A lower bound worked in full for the propargyl radical (H₂CCCH), (3e, 3o)

The model geometry is planar C2v, with these bond lengths in Å: C1–C2 1.37; C2–C3 1.23; C1–H1, C1–H2 1.09; C3–H3 1.07. Angles: C1–C2–C3 180°, C2–C3–H3 180°, H1–C1–C2 121°. H is the Coulomb Hamiltonian of 3 electrons in the 3 natural orbitals of a ²B₁ CASSCF/cc-pVDZ solution, with 9 inner orbitals (7 a₁, 2 b₂) kept full.

Orbitals (C2v labels; main atomic weights):
1 (b₁): π(C–C); C2 2p 50%, C3 2p 33%
2 (b₁): nonbonding π; C1 2p 67%, C3 2p 32%
3 (b₁): π*(C–C); C2 2p 49%, C3 2p 35%

With E_pq = Σ_σ a†_pσ a_qσ, and leaving out the constant energy of the nuclei and inner orbitals, H = Σ h_pq E_pq + ½ Σ (pq|rs)(E_pq E_rs − δ_qr E_ps). The integrals below, rounded to whole millihartrees (mEh), define this finite model, whose lower bounds say nothing about the continuum. Those not related to them by permutation symmetry are zero.
h₁₁ = −1159, h₂₂ = −915, h₃₃ = −724, h₁₂ = −4, h₁₃ = 80, h₂₃ = 19
(11|11) = 427, (22|22) = 401, (33|33) = 453, (11|22) = 343, (11|33) = 430, (22|33) = 356
(12|12) = 94, (13|13) = 98, (23|23) = 89
(11|12) = −31, (11|13) = −52, (11|23) = −26, (12|13) = −21, (12|22) = 44, (12|23) = 85, (12|33) = −31, (13|22) = 15, (13|23) = −22, (13|33) = −45, (22|23) = 44, (23|33) = −29

Enclose its lowest doublet energy E by a trial state and a certificate short enough to check.

Energy bounds are rounded outwards (lower ones down, upper ones up), and floors on eigenvalues and the certificate's constant are rounded down. Gaps come from the printed energies.

The determinant Φ with occupations |210⟩ has E₀ = 2h₁₁ + h₂₂ + (11|11) + 2(11|22) − (12|12) = −2214. These orthogonal functions have its spin:
E₃₂E₂₁Φ, with squared norm 2 and coupling to Φ h₁₃ + (11|13) + (12|23) + (13|22) = 128
E₃₁²Φ/2, with coupling to Φ (13|13) = 98, lies −2h₁₁ + 2h₃₃ − (11|11) + (33|33) − 2(11|22) + 2(22|33) + (12|12) − (23|23) = 927 above it
On Φ and these, H − E₀ has the lower triangle [0; 128, 1076; 98, −120, 927]. The coefficients 1, −0.13, −0.12 give E ≤ −2214 − 29.0108/1.0482 ≤ −2241.67. Full CI, which is numerically exact, gives E ≤ −2248.363, so the correlation energy E₀ − E is 34.363 mEh.

On 3 electrons, H is a sum over pairs of K = (h + h′)/2 + v, where h and h′ act on the pair's two electrons and v is their repulsion. A doublet has on average 1.5 singlet and 1.5 triplet pairs. Each costs at least K's lowest eigenvalue for its spin (the D condition). The normalized pair 11 has 2×(−1159)/2 + 427 = −732.0, and 12 has (−1159 − 915)/2 + 343 ± 94. Here are K's blocks, as rounded lower triangles, each with a floor on its eigenvalues that was proved by exact elimination.
Singlet 11, 12, 13, 22, 23, 33: [−732.0; −46.7, −600.0; −17.0, −37.5, −413.5; 94.0, 59.4, 120.2, −514.0; −29.7, 140.0, −55.0, 75.7, −374.5; 98.0, −31.1, −7.1, 89.0, −27.6, −271.0] ≥ −806.9
Triplet 12, 13, 23: [−788.0; 4.5, −609.5; 30.0, −11.0, −552.5] ≥ −792.0
So E ≥ −1.5×806.9 − 1.5×792.0 ≥ −2398.4, a gap of 437% of the correlation energy.

Holes give the Q condition. The full shell has the Fock elements F₁₁ = −1159 + 427 + 2×343 − 94 + 2×430 − 98 = 622, F₂₂ = −915 + 401 + 2×343 − 94 + 2×356 − 89 = 701, F₃₃ = −724 + 453 + 2×430 − 98 + 2×356 − 89 = 1114, F₁₂ = −31, F₁₃ = −72 and F₂₃ = 3, and the energy tr(h + F) = −361. Its 3 holes have −F for h and the same repulsion, and form 1.5 singlet and 1.5 triplet pairs.
Singlet 11, 12, 13, 22, 23, 33: [−195.0; −21.9, −224.5; −22.6, −48.5, −340.0; 94.0, 84.1, 120.2, −300.0; −29.7, 136.0, −37.5, 60.1, −462.5; 98.0, −31.1, −12.7, 89.0, −43.1, −661.0] ≥ −710.4
Triplet 12, 13, 23: [−412.5; −6.5, −536.0; 34.0, 6.5, −640.5] ≥ −646.0
So E ≥ −361 − 1.5×710.4 − 1.5×646.0 = −2395.6, a gap of 428%.

Subtracting squares first does better. Let γ_pq = ⟨E_pq⟩ and Γ_pq,rs = Σ_στ ⟨a†_pσ a†_qτ a_sτ a_rσ⟩ = Γ_qp,sr = Γ_rs,pq in a real state, so that ⟨H⟩ = Σ h_pq γ_pq + ½ Σ (pr|qs) Γ_pq,rs. ‖B‖² is ⟨B†B⟩ summed over any spin components, and P†_pq = a†_p↑a†_q↓ + a†_q↑a†_p↓ (one term if p = q).
s₁ = ‖P†₁₁ − 0.95P†₁₂ − 0.24P†₂₃ + 0.19P†₃₃‖² = 2.9563 − 1.9025γ₁₁ − 0.9601γ₂₂ − 0.0937γ₃₃ + 1.9γ₁₂ − 0.456γ₁₃ + 0.0912γ₂₃ + 0.5Γ₁₁,₁₁ + 0.9025Γ₁₂,₁₂ + 0.9025Γ₁₂,₂₁ + 0.0576Γ₂₃,₂₃ + 0.0576Γ₂₃,₃₂ + 0.01805Γ₃₃,₃₃ − 1.9Γ₁₁,₁₂ − 0.48Γ₁₁,₂₃ + 0.19Γ₁₁,₃₃ + 0.456Γ₁₂,₂₃ + 0.456Γ₁₂,₃₂ − 0.361Γ₁₂,₃₃ − 0.0912Γ₂₃,₃₃
s₂ = ‖P†₁₂ + 0.98P†₁₁ + 0.2P†₂₃ + 0.13P†₃₃‖² = 3.0573 − 1.9604γ₁₁ − 1.04γ₂₂ − 0.0569γ₃₃ − 1.96γ₁₂ − 0.4γ₁₃ − 0.052γ₂₃ + 0.4802Γ₁₁,₁₁ + Γ₁₂,₁₂ + Γ₁₂,₂₁ + 0.04Γ₂₃,₂₃ + 0.04Γ₂₃,₃₂ + 0.00845Γ₃₃,₃₃ + 1.96Γ₁₁,₁₂ + 0.392Γ₁₁,₂₃ + 0.1274Γ₁₁,₃₃ + 0.4Γ₁₂,₂₃ + 0.4Γ₁₂,₃₂ + 0.26Γ₁₂,₃₃ + 0.052Γ₂₃,₃₃
s₃ = ‖P†₁₁ + 0.63P†₂₂ + 0.16P†₃₃ + 0.15P†₁₂‖² = 1.4675 − 1.0225γ₁₁ − 0.4194γ₂₂ − 0.0256γ₃₃ − 0.489γ₁₂ + 0.5Γ₁₁,₁₁ + 0.0225Γ₁₂,₁₂ + 0.0225Γ₁₂,₂₁ + 0.19845Γ₂₂,₂₂ + 0.0128Γ₃₃,₃₃ + 0.3Γ₁₁,₁₂ + 0.63Γ₁₁,₂₂ + 0.16Γ₁₁,₃₃ + 0.189Γ₁₂,₂₂ + 0.048Γ₁₂,₃₃ + 0.1008Γ₂₂,₃₃
s₄ = ‖E₂₃ + 0.31E₁₃ + 0.21E₂₁‖² = 0.0441γ₁₁ + 1.0961γ₃₃ + 0.42γ₁₃ + 0.0441Γ₁₂,₂₁ + 0.0961Γ₁₃,₃₁ + Γ₂₃,₃₂ + 0.1302Γ₁₁,₂₃ + 0.42Γ₁₂,₂₃ + 0.62Γ₁₃,₃₂
s₅ = ‖P†₂₂ − 0.61P†₁₁ − 0.1P†₃₃ − 0.03P†₁₂‖² = 1.3839 − 0.373γ₁₁ − 1.0009γ₂₂ − 0.01γ₃₃ + 0.0234γ₁₂ + 0.18605Γ₁₁,₁₁ + 0.0009Γ₁₂,₁₂ + 0.0009Γ₁₂,₂₁ + 0.5Γ₂₂,₂₂ + 0.005Γ₃₃,₃₃ + 0.0366Γ₁₁,₁₂ − 0.61Γ₁₁,₂₂ + 0.061Γ₁₁,₃₃ − 0.06Γ₁₂,₂₂ + 0.006Γ₁₂,₃₃ − 0.1Γ₂₂,₃₃
s₆ = ‖P†₁₃ − 0.24P†₁₂‖² = 2.1152 − 1.0576γ₁₁ − 0.0576γ₂₂ − γ₃₃ + 0.48γ₂₃ + 0.0576Γ₁₂,₁₂ + 0.0576Γ₁₂,₂₁ + Γ₁₃,₁₃ + Γ₁₃,₃₁ − 0.48Γ₁₂,₁₃ − 0.48Γ₁₂,₃₁

In ⟨H⟩ − 135.6s₁ − 55.8s₂ − 176s₃ − 85.5s₄ − 45s₅ − 18.1s₆, these coefficients change:
constant: −2.9563×135.6 − 3.0573×55.8 − 1.4675×176 − 1.3839×45 − 2.1152×18.1 ≥ −930.32
γ₁₁: −1159 + 1.9025×135.6 + 1.9604×55.8 + 1.0225×176 − 0.0441×85.5 + 0.373×45 + 1.0576×18.1 ≈ −579.51
γ₂₂: −915 + 0.9601×135.6 + 1.04×55.8 + 0.4194×176 + 1.0009×45 + 0.0576×18.1 ≈ −606.88
γ₃₃: −724 + 0.0937×135.6 + 0.0569×55.8 + 0.0256×176 − 1.0961×85.5 + 0.01×45 + 18.1 ≈ −778.78
γ₁₂: −8 − 1.9×135.6 + 1.96×55.8 + 0.489×176 − 0.0234×45 ≈ −71.26
γ₁₃: 160 + 0.456×135.6 + 0.4×55.8 − 0.42×85.5 ≈ 208.24
γ₂₃: 38 − 0.0912×135.6 + 0.052×55.8 − 0.48×18.1 ≈ 19.85
Γ₁₁,₁₁: 213.5 − 0.5×135.6 − 0.4802×55.8 − 0.5×176 − 0.18605×45 ≈ 22.53
Γ₁₂,₁₂: 343 − 0.9025×135.6 − 55.8 − 0.0225×176 − 0.0009×45 − 0.0576×18.1 ≈ 159.78
Γ₁₂,₂₁: 94 − 0.9025×135.6 − 55.8 − 0.0225×176 − 0.0441×85.5 − 0.0009×45 − 0.0576×18.1 ≈ −92.99
Γ₁₃,₁₃: 430 − 18.1 = 411.9
Γ₁₃,₃₁: 98 − 0.0961×85.5 − 18.1 ≈ 71.68
Γ₂₂,₂₂: 200.5 − 0.19845×176 − 0.5×45 ≈ 143.07
Γ₂₃,₂₃: 356 − 0.0576×135.6 − 0.04×55.8 ≈ 345.96
Γ₂₃,₃₂: 89 − 0.0576×135.6 − 0.04×55.8 − 85.5 ≈ −6.54
Γ₃₃,₃₃: 226.5 − 0.01805×135.6 − 0.00845×55.8 − 0.0128×176 − 0.005×45 ≈ 221.1
Γ₁₁,₁₂: −62 + 1.9×135.6 − 1.96×55.8 − 0.3×176 − 0.0366×45 ≈ 31.83
Γ₁₁,₂₂: 94 − 0.63×176 + 0.61×45 = 10.57
Γ₁₁,₂₃: −42 + 0.48×135.6 − 0.392×55.8 − 0.1302×85.5 ≈ −9.92
Γ₁₁,₃₃: 98 − 0.19×135.6 − 0.1274×55.8 − 0.16×176 − 0.061×45 ≈ 34.22
Γ₁₂,₁₃: −52 + 0.48×18.1 ≈ −43.31
Γ₁₂,₂₂: 88 − 0.189×176 + 0.06×45 ≈ 57.44
Γ₁₂,₂₃: 170 − 0.456×135.6 − 0.4×55.8 − 0.42×85.5 ≈ 49.94
Γ₁₂,₃₁: −42 + 0.48×18.1 ≈ −33.31
Γ₁₂,₃₂: 30 − 0.456×135.6 − 0.4×55.8 ≈ −54.15
Γ₁₂,₃₃: −44 + 0.361×135.6 − 0.26×55.8 − 0.048×176 − 0.006×45 ≈ −18.27
Γ₁₃,₃₂: −44 − 0.62×85.5 = −97.01
Γ₂₂,₃₃: 89 − 0.1008×176 + 0.1×45 ≈ 75.76
Γ₂₃,₃₃: −58 + 0.0912×135.6 − 0.052×55.8 ≈ −48.53
Sharing each, unrounded, among its equal moments gives new integrals, and a new K.
Singlet 11, 12, 13, 22, 23, 33: [−534.45; −2.69, −526.41; 0.09, −33.35, −195.56; 10.57, 15.42, 120.21, −320.74; −7.01, 49.95, −97.32, 69.24, −353.42; 34.22, −12.92, 9.99, 75.76, −27.30, −336.57] ≥ −540.29
Triplet 12, 13, 23: [−340.43; −0.04, −338.93; −0.02, −0.31, −340.33] ≥ −340.45
So E ≥ −930.32 − 1.5×540.29 − 1.5×340.45 = −2251.43, a gap of 8.9%, and with the short trial state −2251.43 ≤ E ≤ −2241.67.

What each square buys, with the weights optimized afresh each time:
square | E ≥ with those up to it | E ≥ with all but it
s₁ | −2319.8 | −2349.7
s₂ | −2291.4 | −2278.0
s₃ | −2260.2 | −2291.4
s₄ | −2255.0 | −2259.3
s₅ | −2253.2 | −2255.0
s₆ | −2251.4 | −2253.2

A semidefinite program over all squares of aa, a†a† and a†a (DQG) certifies −2249.727 (a gap of 4.0%, in 0.01 s). Adding T1 and T2′, the sums of two squares of cubic operators whose three-electron terms cancel, gives −2248.364 (exact but for rounding).